4 + 10 unequal charges on the sphere S² with the logarithmic repulsion −ln r

14 classical particles lie on the unit sphere in ℝ³: 4 of kind A with charge q = 1 and 10 of kind B with charge q = 10. A pair at chord distance r has the energy qq′ times −ln r. Enclose the lowest total energy E₀.

Bounds are rounded outwards (lower ones down, upper ones up). Unless stated otherwise, gaps come from the printed bounds, and shares of the gap are rounded so that they add up.

With t = x·y = 1 − r²/2, two unit charges have f(t) = −½ ln(2 − 2t). The zonal polynomials of S² are P₁ = t, P₂ = (3t² − 1)/2, P₃ = (5t³ − 3t)/2, P₄ = (35t⁴ − 30t² + 3)/8, … By the addition theorem, Σ_ij z_i z_j P_k(t_ij) ≥ 0 for any weights z.

First take z = q. Then any h = Σ c_k P_k ≤ f with c₁, c₂, … ≥ 0 gives E₀ ≥ [10816c₀ − 1004h(1)]/2, as Σq = 104 and Σq² = 1004. That is the Delsarte–Yudin problem for M = 2704/251 ≈ 10.773 equal particles. If their low multipoles vanished, a particle's partners would have Σ t^j = M⟨t^j⟩ − 1, with the uniform average ⟨t^j⟩, that is −1, 2.591, −1, 1.1546, −1, … The best h of degree m touches f at the nodes t of their Gauss or Radau rule, with weights w, and proves 502 Σ w f. The table uses the unrounded t and w.
m | t (w) | f(t) | lower bound
1 | −0.102 (9.77) | −0.3953 | −1940
2 | −1 (2.35), 0.181 (7.43) | −0.6931, −0.2465 | −1735.6
3 | −0.654 (4.45), 0.359 (5.32) | −0.5983, −0.1242 | −1668.2
4 | −1 (0.77), −0.502 (4.25), 0.399 (4.76) | −0.6931, −0.5498, −0.09221 | −1659.60

A single h touches f at the same t for all pairs, whatever their charges. Instead give pairs of the kinds a and b their own h_ab = c_ab + Σ G_k[a, b] P_k ≤ f. If the matrices G_k are positive semidefinite, each multipole term T_k = ½ Σ_ij q_i q_j G_k[a_i, a_j] P_k(t_ij) is nonnegative, and E is a constant plus Σ_pairs qq′(f − h_ab) + Σ T_k. A certificate of degree 4, checked in interval arithmetic, is
h_AA = −0.25891 + 0.7088 P₁ + 0.3503 P₂ + 0.2191 P₃ + 0.1319 P₄
h_AB = −0.23075 + 0.6586 P₁ + 0.2787 P₂ + 0.128 P₃ + 0.0455 P₄
h_BB = −0.24385 + 0.612 P₁ + 0.2218 P₂ + 0.0748 P₃ + 0.0157 P₄
The G_k pass an exact positivity test, with determinants 3.2×10⁻⁵, 2.3×10⁻⁵, 4.7×10⁻⁶, 5.8×10⁻⁷. The constant is qq′c_ab for each pair, less ½q² Σ_k G_k[a, a] for each particle:
E₀ ≥ 6 × (−0.25891) + 400 × (−0.23075) + 4500 × (−0.24385) − 2 × 1.4101 − 500 × 0.9243 = −1656.14866.

Semidefinite programs give the best certificates. The middle columns are the dual optimum's nearest shell with at least 0.05 partners, as t (partners), and are uncertified.
degree | A around A | A around B | B around B | lower bound | seconds
1 | 0.075 (3) | −0.013 (4) | −0.11 (9) | −1939 | 0.07
2 | 0.436 (3) | 0.313 (2.97) | 0.168 (6.86) | −1734.3 | 0.1
4 | 0.824 (3) | 0.637 (1.48) | 0.367 (4.6) | −1655.75 | 0.2
5 | 0.915 (1.1) | 0.655 (1.49) | 0.366 (4.59) | −1654.87 | 0.2
6 | 0.915 (1.1) | 0.655 (1.49) | 0.366 (4.59) | −1654.87 | 0.3
10 | 0.935 (0.89) | 0.669 (1.38) | 0.374 (4.44) | −1653.97 | 0.5
18 | 0.914 (0.71) | 0.68 (1.35) | 0.373 (4.45) | −1653.92 | 0.9

The best of 800 numerical descents (point group Cs) has its nearest pairs in these ranges (up to four in a row).
pairs | t (partners) | energy of all such pairs
A around A | 0.95 (0.5), 0.31 (1), 0.2 (0.5), 0.11 (1) | 0.044
A around B | 0.71 to 0.61 (1.4), 0.46 (0.2), −0.2 (0.2), −0.27 to −0.28 (0.6) | −100.151
B around B | 0.44 to 0.29 (4.2), −0.06 to −0.11 (0.6), −0.24 to −0.29 (0.6), −0.48 to −0.5 (0.6) | −1552.519
So −1653.92 ≤ E₀ ≤ −1652.62. Relative to the correlation energy (the 705.0 saved over random positions), the gap is 0.99% with a single h of degree 4, and with matrices 41% at degree 1, 12% at 2, 0.44% at 4, 0.32% at 5, 0.32% at 6, 0.19% at 10 and 0.18% at 18.

From unrounded values, the last gap comes from f − h on BB pairs (37%), T₄ (16%), T₇ (11%), f − h on AB pairs (7%) and other terms, each no larger (29% in all). In the degree-18 certificate, the top eigenvectors of G₁, G₂, …, times the charges, weight a B 9.11, 7.7, 5.56, 3.04, 0.6, −0.22, −1.72, −1.92 times as much as an A, against the charge ratio 10.